Delsarte–Yudin bounds for 26 particles on the sphere S³ with the flat-topped repulsion exp(−(r/0.8)⁸)

N = 26 classical particles lie on the unit sphere in ℝ⁴, and r is the chord between two. The energy E sums exp(−(r/0.8)⁸) over all 325 pairs, and E₀ is its minimum. Particles may coincide.

Bounds are rounded outwards (lower ones down, upper ones up). Gaps and the slack on the trial come from the printed bounds, and shares of the slack are rounded so that they add up.

Write exp(−(r/0.8)⁸) as f(t), with t = x·y = 1 − r²/2. The zonal polynomials of S³ are P₁ = t, P₂ = (4t² − 1)/3, P₃ = 2t³ − t, P₄ = (16t⁴ − 12t² + 1)/5, P₅ = (16t⁵ − 16t³ + 3t)/3, … By the addition theorem, each structure factor S_k = 1 + (1/13) Σ_pairs P_k(t) is a sum of squares. For h = Σ c_k P_k,
E = 338 c₀ − 13 h(1) + Σ_pairs (f − h) + 13 Σ_(k≥1) c_k S_k,
so E₀ ≥ 338 c₀ − 13 h(1) if h ≤ f and c₁, c₂, … ≥ 0. Numerically f = 0.0918 + 0.297 P₁ + 0.456 P₂ + 0.434 P₃ + 0.218 P₄ − 0.0758 P₅ − 0.283 P₆ − 0.300 P₇ + … The negative P₅ term rules out h = f.

Linear programs find h, and interval arithmetic proves h ≤ f. The dual optimum (uncertified) gives a particle w partners at each contact point t, and its first negative S_k shows the least degree worth trying next. Up to degree 2 nothing beats h = 0 noticeably.
degree | t (w) with w ≥ 0.01 | f(t) | lower bound | next S_k ≤ −0.002 (k ≤ 20) | seconds
3 | −0.54 (11.7), 0.397 (13.3) | <10⁻¹², 3×10⁻⁶ | 0.0005 | S₄ = −3.0 | 0.04
4 | −1 (1.5), −0.356 (12.7), 0.468 (10.8) | <10⁻¹², <10⁻¹², 0.0005 | 0.06 | S₅ = −1.9 | 0.08
5 | −0.789 (4.2), −0.211 (11.3), 0.5 (9.5) | <10⁻¹², <10⁻¹², 0.003 | 0.31 | S₉ = −1.2 | 0.1
9 | −0.825 (3.3), −0.416 (4.7), −0.124 (7.8), 0.506 (9.2) | <10⁻¹², <10⁻¹², <10⁻¹², 0.003 | 0.39 | – | 0.06

The best of 300 descents puts the particles on 24 sites, to within r = 0.02: 2 sites holding 2 and 22 sites holding 1. Between sites t runs from −0.959 to 0.535. Its S_k start 0.11, 0.047, 0.10, 0.12, 0.34, 2.3, 2.7. Its verified energy gives 0.39 ≤ E₀ ≤ 2.48. Relative to the upper bound, the gap is 100% at degree 3, 98% at 4, 88% at 5 and 84% at 9.

A short certificate is exactly
h = 0.0131 + 0.049 P₁ + 0.084 P₂ + 0.092 P₃ + 0.063 P₄ + 0.025 P₅,
with h ≤ f proved on 15 subintervals. It has h(1) = 0.3261 against f(1) = 1, so E₀ ≥ 0.18. Its slack on the trial is 2.30. From unrounded values, the S_k supply 19.7% of that, including S₁ (3.1%), S₂ (2.2%), S₃ (5.4%), S₄ (4.2%) and S₅ (4.8%). The table shares out the rest, assigning the trial's pairs to the nearest local minimum of f − h.
t | P₁, P₂, P₃, P₄, P₅ | f | h | pairs | share of slack
−0.783 | −0.783, 0.484, −0.177, −0.069, 0.208 | <10⁻¹² | −3×10⁻⁵ | 52 | 1.6%
−0.228 | −0.228, −0.264, 0.204, 0.084, −0.168 | <10⁻¹² | −0.0004 | 143 | 6.0%
0.5 | 0.5, 0, −0.25, −0.2, 0 | 0.0026 | 0.0020 | 128 | 13.7%
1 | 1, 1, 1, 1, 1 | 1.0000 | 0.3261 | 2 | 59.0%

The same h gives E₀ ≥ 0.00655N² − 0.16305N for every N.
N | lower | trial's sites × occupancy | upper
24 | −0.15 | 1×2 + 22×1 | 1.27
25 | 0.01 | 1×2 + 23×1 | 1.49
26 | 0.18 | 2×2 + 22×1 | 2.48
27 | 0.37 | 3×2 + 21×1 | 3.50
28 | 0.56 | 3×2 + 22×1 | 3.94
A negative bound says less than E₀ ≥ 0, which holds as f ≥ 0.

Must particles come close? If all pairs have r ≥ r₀, h ≤ f is only needed there, and degree 20 gives no gain for r₀ = 0.4, no gain for r₀ = 0.5 and no gain for r₀ = 0.6. The upper bound isn't exceeded, so this decides nothing.